A lower bound on the ⁴P energy of Ba⁵¹⁺, starting from three moments of the distance between electrons

In Ba⁵¹⁺, N = 5 electrons move around a fixed nucleus of charge Z = 56. In atomic units their nonrelativistic Hamiltonian is H = Σ h_i + Σ 1/r_ij, with h = −½∇² − Z/r and the second sum over the 10 pairs. We bound E, the lowest energy with total spin S = 3/2, orbital angular momentum L = 1 and even parity, in the continuum and not just in a basis set. H conserves those and the z components of S and L, so we fix them all. States and levels of H always mean those of this sector. Working is shown rounded, but the final bounds have been verified in interval arithmetic from the exact integrals. Bounds on E are rounded outwards, and the windows between them come from the printed numbers. Some other working uses unrounded values, so its last digits may not match, and a number printed as zero may only be small.

Shells and pairs
The levels of h are −Z²/2n², which is −1568 for the K shell (1s) and −392 for the L shell (2s and 2p). Call everything orthogonal to them external, or X. There h ≥ −Z²/18 = −174.2. The lowest occupation of the shells is K²L³, with a one-electron energy of −(11/8)Z² = −4312. Its only ⁴P term comes from the configuration 1s² 2s 2p².

The mean of any function of r₁₂ in a pair state is a combination of the direct and exchange radial integrals F^k and G^k of its k-th Legendre component. For Z = 1 these are:
integral | r₁₂ | 1/r₁₂ | 1/r₁₂²
F⁰(1s,1s) | 35/16 | 5/8 | 2/3
F⁰(1s,2s) | 1007/162 | 17/81 | 0.09007
G⁰(1s,2s) | −896/19683 | 16/729 | 512/10935
F⁰(1s,2p) | 2549/486 | 59/243 | 0.08833
G¹(1s,2p) | −896/2187 | 112/2187 | 256/3645
F⁰(2s,2s) | 2167/256 | 77/512 | 4/105
F⁰(2s,2p) | 2001/256 | 83/512 | 17/420
G¹(2s,2p) | −837/256 | 45/512 | 3/56
F⁰(2p,2p) | 1815/256 | 93/512 | 11/210
F²(2p,2p) | −165/256 | 45/512 | 2/21

They scale as 1/Z, Z and Z². Here are the pair states at Z = 56, with the mean number of pairs that the ⁴P term has in each.
pair | number | integrals | ⟨r₁₂⟩ | ⟨1/r₁₂⟩ | ⟨1/r₁₂²⟩
1s² ¹S | 1 | F⁰ | 0.03906 | 35.00 | 2091
1s2s ¹S | 1/2 | F⁰ + G⁰ | 0.1102 | 12.98 | 429.3
1s2s ³S | 3/2 | F⁰ − G⁰ | 0.1118 | 10.52 | 135.6
1s2p ¹P° | 1 | F⁰ + (1/3)G¹ | 0.09122 | 14.55 | 350.4
1s2p ³P° | 3 | F⁰ − (1/3)G¹ | 0.09610 | 12.64 | 203.6
2s² ¹S | 0 | F⁰ | 0.1512 | 8.422 | 119.5
2s2p ¹P° | 0 | F⁰ + (1/3)G¹ | 0.1201 | 10.72 | 182.9
2s2p ³P° | 2 | F⁰ − (1/3)G¹ | 0.1590 | 7.438 | 70.93
2p² ¹S | 0 | F⁰ + (2/5)F² | 0.1220 | 12.14 | 283.7
2p² ³P | 1 | F⁰ − (1/5)F² | 0.1289 | 9.188 | 104.5
2p² ¹D | 0 | F⁰ + (1/25)F² | 0.1261 | 10.37 | 176.2
The pairs 2s² ¹S and 2p² ¹S have the same symmetry. The element between them, −G¹(2s,2p)/√3, is 0.03371 for r₁₂ and −2.842 for 1/r₁₂.

The upper bound
Summed over the pairs, the repulsion is 35.00 + (1/2)·12.98 + (3/2)·10.52 + 14.55 + 3·12.64 + 2·7.438 + 9.188 = 133.8, so the hydrogenic state has the energy −4178.2. With Z − q in place of Z in its orbitals, it has −(11/8)(Z² − q²) + 2.390(Z − q). That is least at q = 0.869, and gives E ≤ −4179.2. Hydrogenic orbitals with the separate charges 55.6 for 1s, 54.7 for 2s and 53.7 for 2p, made orthogonal in order of n, give E ≤ −4179.9.

A first lower bound
Bazley's inequality says that 1/r₁₂ ≥ Π(Π r₁₂ Π)⁻¹Π for any projector Π on pair states. For each pair we may choose Π according to where the other electrons are, since that commutes with everything that acts on the pair. Take Π to project on the KK, KL or LL pair states, whichever makes the number of K electrons 2. The resulting Hamiltonian conserves the occupation of the shells. With two K electrons, each pair within the K and L shells keeps a repulsion of 1/⟨r₁₂⟩. The exception is 2s² ¹S with 2p² ¹S, whose 2 × 2 matrix has to be inverted. That gives them 7.050 and 8.735, with −1.948 between them. All other pairs keep nothing.

In K²L³ the repulsion kept is 25.60 + (1/2)·9.075 + (3/2)·8.943 + 10.96 + 3·10.41 + 2·6.288 + 7.758 = 106.1, which gives an energy of −4205.9. In K²L²X, the K and L electrons must have spin 1. Of such terms, 1s² 2s 2p ³P° keeps the least repulsion, 25.60 + (1/2)·9.075 + (3/2)·8.943 + (1/2)·10.96 + (3/2)·10.41 + 6.288 = 70.9. In the same way, each other occupation that occurs in the sector has a floor under its energy.
occupation | one-electron energy ≥ | lowest term | repulsion kept | floor
K²L²X | −4094.2 | 1s² 2s 2p ³P° | 70.9 | −4023.3
K²LX² | −3876.4 | 1s² 2s ²S | 43.6 | −3832.9
KL⁴ | −3136.0 | – | 0 | −3136.0
KL³X | −2918.2 | – | 0 | −2918.2
KL²X² | −2700.4 | – | 0 | −2700.4
L⁵ | −1960.0 | – | 0 | −1960.0
L⁴X | −1742.2 | – | 0 | −1742.2
L³X² | −1524.4 | – | 0 | −1524.4
Of the remaining occupations that symmetry doesn't rule out, K²X³ has the lowest floor, −3633.1.
Every floor is higher, so E ≥ −4206.0.

Spending the spare energy
The other occupations have energy to spare, and we can trade it for more repulsion in the lowest one. Write V = 1/r₁₂, W = Π(Π r₁₂ Π)⁻¹Π and Q = 1 − Π. Bazley's inequality loses Δ = ΠVΠ − W. For any operator Y, expanding (1 − r₁₂Y)†V(1 − r₁₂Y) ≥ 0 gives V ≥ Y + Y† − Y†r₁₂Y. With Y = (1 − τ)W + τVΠ, that is V ≥ ΠVΠ − (1 − τ)²Δ + τ(QVΠ + ΠVQ). The last term takes the pair out of Π, and we remove it by completing a square with any κ > 0:
V ≥ ΠVΠ − (1 − τ)²Δ − τ²σ²/κ − κQ, where σ² = ΠV²Π − (ΠVΠ)².
The best τ is Δκ/(Δκ + σ²), which recovers τΔ. In return, a pair that is outside Π now attracts with strength κ. We use this only where the other electrons' shells are those of K²L³ less a pair in Π, with its own κ and τ for KK, KL and LL pairs, and keep Bazley's inequality elsewhere.

For example, 1s2p ³P° has Δ = 12.64 − 1/0.09610 = 2.23 and σ² = 203.6 − 12.64² = 43.8. For small κ a class of pairs recovers about κΔ²/σ². Q can be divided as well. Let a pair with both electrons external pay κ′ in place of κ. If σ′² is the share of σ² that comes from such states, then σ²/κ becomes (σ² − σ′²)/κ + σ′²/κ′. Finding σ′² takes further exact integrals, beyond the three moments. Summed over the pairs:
pairs | Δ | σ² | σ′² | Δ²/σ²
KK | 9.40 | 866 | 601 | 0.10
KL | 14.6 | 438 | 162 | 0.49
LL | 3.73 | 51.4 | 21.3 | 0.27

Each other occupation pays for every pair whose removal leaves the same shells as removing a pair from K²L³. Its spare energy, the height of its floor above −4205.9, has to cover both that payment and the gain in the bound.
occupation | spare energy | payment
K²L²X | 182.6 | 2κ_KL + 2κ_LL
K²LX² | 373.0 | κ′_LL
KL⁴ | 1070 | 4κ_KK + 6κ_KL
KL³X | 1288 | κ_KK + 3κ_KL
KL²X² | 1505 | κ′_KL
L⁵ | 2246 | 10κ_KK
L⁴X | 2464 | 4κ_KK
L³X² | 2681 | κ′_KK

The occupation with the least to spare for each payment is K²L²X. A unit of its spare energy buys at first 0.49/2 = 0.24 from KL pairs or 0.27/2 = 0.14 from LL pairs, if κ′ = κ. It pays nothing for KK pairs, so only the other occupations limit κ_KK. We optimize the prices in several forms, to two digits, and note which occupation has the least left over.
form | κ_KK | κ_KL | κ_LL | κ′_KK | κ′_KL | κ′_LL | least left over | gain
all equal | 42 | 42 | 42 | 42 | 42 | 42 | K²L²X | 14.3
only KK pairs | 220 | 0 | 0 | 220 | 0 | 0 | L⁵ | 6.6
only KK and KL pairs | 130 | 83 | 0 | 130 | 83 | 0 | K²L²X | 16.2
only KK and LL pairs | 220 | 0 | 86 | 220 | 0 | 86 | K²L²X | 9.8
κ′ = κ in each class | 170 | 59 | 23 | 170 | 59 | 23 | K²L²X | 18.1
all free | 170 | 60 | 20 | 2600 | 1400 | 350 | K²L²X | 21.6

The proof
KK pairs: σ²/κ is 265/170 + 601/2600 = 1.79, so take τ = 0.84 ≈ 9.40/(9.40 + 1.79). The loss is 0.16²·9.40 + 0.84²·1.79 = 1.50.
KL pairs: σ²/κ is 276/60 + 162/1400 = 4.71, so take τ = 0.76 ≈ 14.6/(14.6 + 4.71). The loss is 0.24²·14.6 + 0.76²·4.71 = 3.56.
LL pairs: σ²/κ is 30.1/20 + 21.3/350 = 1.56, so take τ = 0.70 ≈ 3.73/(3.73 + 1.56). The loss is 0.30²·3.73 + 0.70²·1.56 = 1.10.
So K²L³ keeps a repulsion of 133.8 − 6.2 = 127.6, for an energy of −4184.4. After paying, the lowest other floors are −4023.3 − 2·60 − 2·20 = −4183.3 for K²L²X, −3832.9 − 350 = −4182.9 for K²LX² and −3136.0 − 4·170 − 6·60 = −4176.0 for KL⁴.

Result
−4184.4 ≤ E ≤ −4179.9. The window of 4.5 is 3.4% of the hydrogenic state's repulsion, where Bazley's inequality alone left 26.1.